Gap of a valence-bond solid of spins 3/2 and 1

An infinite chain repeats the sites A, B, C, D, E, F, of spins 3/2, 1, 1, 3/2, 3/2, 3/2. H = Σhᵢ has P(5/2) on AB, P(2) on BC, P(5/2) on CD, P(2) + 3P(3) on DE, P(3) on EF and P(2) + 3P(3) on FA, where P(J) projects two neighbours on total spin J. Bound the bulk gap Δ.

All bounds are rounded outwards (lower ones down, upper ones up). The percentage width comes from the printed bounds, as does the percentage after “at least”, which is rounded down.

The ground state Ω has n = 1, 1, 1, 2, 1, 2 spin-½ singlets on AB, BC, CD, DE, EF, FA, which caps J at 3/2, 1, 3/2, 1, 2, 1, and is unique by the AKLT argument. With x = Sᵢ·Sᵢ₊₁:
AB, CD: J = 1/2, 3/2, 5/2 has x = −5/2, −1, 3/2, so h = (2x + 5)(x + 1)/20
BC: J = 0, 1, 2 has x = −2, −1, 1, so h = (x + 2)(x + 1)/6
DE, FA: J = 0, 1, 2, 3 has x = −15/4, −11/4, −3/4, 9/4, so h = −(4x + 15)(4x + 11)(4x − 27)/2880
EF: J = 0, 1, 2, 3 has x = −15/4, −11/4, −3/4, 9/4, so h = (4x + 15)(4x + 11)(4x + 3)/5760

Upper bounds. The single mode ΣuᵢSᵢᶻΩ is orthogonal to Ω. Sᵢᶻ raises a bond's total spin J by at most 1, so the bond costs K|uᵢ − uᵢ₊₁|², with K the product of the top J's probability, the mean squared matrix element and the first penalty. Correlations are ⟨SᵢᶻSⱼᶻ⟩ = (Sᵢ+1)(Sⱼ+1)/3 times −n/(n+2) for each bond between.
bond | J: probability | squared element | K | −n/(n+2)
AB | 1/2: 4/9, 3/2: 5/9 | 3/2 → 5/2: 3/10 | 1/6 | −1/3
BC | 0: 1/3, 1: 2/3 | 1 → 2: 5/18 | 5/27 | −1/3
CD | 1/2: 4/9, 3/2: 5/9 | 3/2 → 5/2: 3/10 | 1/6 | −1/3
DE | 0: 3/8, 1: 5/8 | 1 → 2: 2/3 | 5/12 | −1/2
EF | 0: 1/6, 1: 5/12, 2: 5/12 | 2 → 3: 7/20 | 7/48 | −1/3
FA | 0: 3/8, 1: 5/8 | 1 → 2: 2/3 | 5/12 | −1/2
For uᵢ = (−1)ⁱ a cell has energy 647/108 and squared norm 19606/969, so Δ ≤ 0.297. Optimizing a plane wave that alters Ω's matrix-product tensors on 1, 2, 3, 4 sites (18, 66, 202, 684 parameters, 2 s) gives Δ ≤ 0.285, 0.2588, 0.25777, 0.25766 at a phase per cell of 0. On 3 sites, waves with Sᶻ = 0, 1, 2 give 0.25777, 0.25777, 0.639.

On three sites the penalized spins of the two bonds overlap by 6j symbols. The lowest sectors of h₁ + h₂ with several states in which both bonds can be penalized:
sites | total spin | bond spins | overlaps | least nonzero level
ABC | 3/2 | 5/2 × 2 | [[√5/10]] | 20E² − 40E + 19 = 0, E = (10 − √5)/10
ABC | 5/2 | 5/2 × 2 | [[√30/10]] | 10E² − 20E + 7 = 0, E = (10 − √30)/10
CDE | 1 | 5/2 × 2 | [[√5/10]] | 20E² − 40E + 19 = 0, E = (10 − √5)/10
CDE | 2 | 5/2 × 2,3 | [[√35/10,√2/10]] | 100E³ − 500E² + 659E − 189 = 0, E = 0.3968
CDE | 3 | 5/2 × 2,3 | [[2√5/5,√5/5]] | 5E² − 25E + 28 = 0, E = (25 − √65)/10
DEF | 3/2 | 2,3 × 3 | [[√35/20], [1/20]] | 200E³ − 1000E² + 1381E − 546 = 0, E = 0.7026
DEF | 5/2 | 2,3 × 3 | [[√10/5], [1/5]] | 25E³ − 125E² + 162E − 42 = 0, E = 0.3445
DEF | 7/2 | 2,3 × 3 | [[√3/2], [1/2]] | 2E² − 10E + 11 = 0, E = (5 − √3)/2
BCD has the same least levels as ABC.
FAB has the same least levels as CDE.
EFA has the same least levels as DEF.
Over all sectors, listed or not, the nonzero levels are at least 0.4522 on ABC and BCD; 0.3967 on CDE and FAB; 0.3445 on DEF and EFA. As H² ≥ Σ(hᵢ + hᵢ₊₁)² − Σhᵢ², and h² is at most its largest weight times h, H² ≥ γH holds with γ, set by DE, equal to 0.3967 + 0.3445 − 3, which is not positive.

Lower bounds. Let εₘ be the least nonzero level of m consecutive terms with open ends. Terms more than 1 apart commute, so their products are ≥ 0, and ‖h‖ ≤ 3. Squaring the block and adding its translates, as Knabe did, then gives Δ ≥ (mεₘ − 3)/(m − 1), which no length below makes positive. More flexibly, a semidefinite program makes Σᵢⱼhᵢhⱼ/(m − |i − j|) − γΣhᵢ/m + Y⊗1 − 1⊗Y ≥ 0 on the block, where Y acts on the excited states of m − 1 terms, within each total spin. Over all translates Y cancels and only distant products are missing, so H² ≥ γH and Δ ≥ γ.
m | largest matrix | εₘ ≥ | its total spin and sites | unknowns in Y | γ | seconds
2 | 4 | 0.3445 | 5/2, DEF | 8 | fails (≈ −0.23) | 0.06
3 | 11 | 0.3202 | 1, DEFA | 76 | 0.191 | 0.6
4 | 30 | 0.2917 | 2, CDEFA | 695 | 0.2536 | 0.7
5 | 81 | 0.2786 | 2, CDEFAB | 6494 | 0.25691 | 52
6 | 276 | 0.2765 | 2, BCDEFAB | – | not run | 1

What mattered at m = 4. Each version of that inequality is limited by a worst block state (uncertified), whose products at distance 0, 1, … add up to about the best γ, in units of its energy. With Y = 0 it has 16, 34, 34, 16% of its energy on successive terms (averaged over degenerate states), whereas Y forces equal shares, on average over where the block starts.
version | % of its energy in the leading parts of h | products by distance | γ
Y = 0 | EF(3): 37, DE(2): 24, FA(2): 24, AB(5/2): 7, the rest: 8 | 1.0114, −1.0175, 0.1001, 0.0009 | 0.0947
no products beyond distance 1 | EF(3): 27, DE(2): 20, FA(2): 20, AB(5/2): 12, the rest: 21 | 1.0165, −0.9692 | 0.0472
full | EF(3): 25, DE(2): 20, FA(2): 20, AB(5/2): 13, the rest: 22 | 1.008, −0.843, 0.087, 0.002 | 0.2536

So 0.25691 ≤ Δ ≤ 0.25766, a width of 0.29% of the upper bound. The bound from the best explicit u above is too high by at least 15%.